74 electrons in a three-dimensional parabolic dot

N = 74 electrons have H = Σ½(pᵢ² + rᵢ²) + ΣV(rᵢⱼ) on ℝ³, in oscillator units, with V = 4/r for each of 2701 pair distances r. This is Hooke's atom with ω = 1/16 in atomic units. E is the ground-state energy.

Bounds are rounded outwards (lower ones down, upper ones up), and the constants in the tangent and Onsager bounds in the safe direction. Gaps come from the printed numbers.

Filling shells gives 2 × 1.5 + 6 × 2.5 + 12 × 3.5 + 20 × 4.5 + 30 × 5.5 + 4 × 6.5 = 341 for V = 0, of which 339.5 is internal. Keeping fractions x of the internal kinetic energy and y of the trap leaves 339.5√(xy).

Tangent: convexity in r² gives 1/r ≥ 3/(2 × 6.75) − r²/(2 × 6.75³). Over 2701 pairs that uses 74 × 4/6.75³ ≤ 0.962455 of the trap, so E ≥ 1.5 + 339.5√0.037545 + 16206/6.75, at least 2468.17.

Pairs: give them 0.6 of the kinetic energy and 0.98 of the trap, as 1.2p²/74 + 0.98r²/148 + 4/r each. Its levels are certified to be at least 0.9122 if even and 0.9130 if odd, and the Young diagram [2³⁷] allows the most even pairs, (2701 − 1295)/2 = 703. So E ≥ 1.5 + 339.5√(0.4 × 0.02) + 703 × 0.9122 + 1998 × 0.9130 ≥ 2497.31. Giving them everything, as Hall and Post do, yields 2499.08, which is better.

Onsager: centre a countercharge 74 on the centre of mass, ρ = 0, filling a ball of radius 6.75. Its potential is at least 111(1 − ρ²/136.6875)/6.75, and its self-energy is 3285.6/6.75. Spreading each electron in a ball of radius 6.75/∛74 costs at most 0.9∛74/6.75. As field energy is positive, ΣV + 0.962455 × ½Σρᵢ² ≥ 4 × (730.1333 − 41.4236) up to rounding, so E ≥ 1.5 + 339.5√0.037545 + 2754.8388, at least 2822.12.

From above, average the C(42, 4) determinants of least quanta at internal frequency Ω. By relative quanta q, with 1/r in units of √(Ω/2π):
q | pairs | ⟨1/r⟩ | product
0 | 114.871 | 2 | 229.742
1 | 611.863 | 4/3 | 815.817
2 | 252.198 | 7/6 | 294.231
3 | 750.092 | 1 | 750.092
4 | 214.697 | 11/12 | 196.806
5 | 475.669 | 5/6 | 396.391
6 | 100.806 | 25/32 | 78.755
7 | 153.467 | 35/48 | 111.903
8 | 18.924 | 133/192 | 13.109
9 | 8.300 | 21/32 | 5.447
10 | 0.113 | 161/256 | 0.071
The sum is 2892.364, so the energy is 1.5 + 169.75(Ω + 1/Ω) + 4615.545√Ω, and Ω = 0.17 gives E ≤ 2931.93.

Relative to the shift 2931.93 − 341, the gaps are 18% for the tangent, 17% for pairs and 4.2% for Onsager, so 2822.12 ≤ E ≤ 2931.93.

For other N:
N | free | tangent point | tangent bound | radius | Onsager | Ω | upper
37 | 136.5 | 5.4 | 774.59 | 5.4 | 865.06 | 0.22 | 914.02
73 | 334.5 | 6.75 | 2412.37 | 6.7 | 2757.75 | 0.17 | 2865.51
75 | 347.5 | 6.8 | 2524.15 | 6.75 | 2887.01 | 0.17 | 2998.94
148 | 858 | 8.45 | 7843.00 | 8.45 | 9117.33 | 0.14 | 9368.15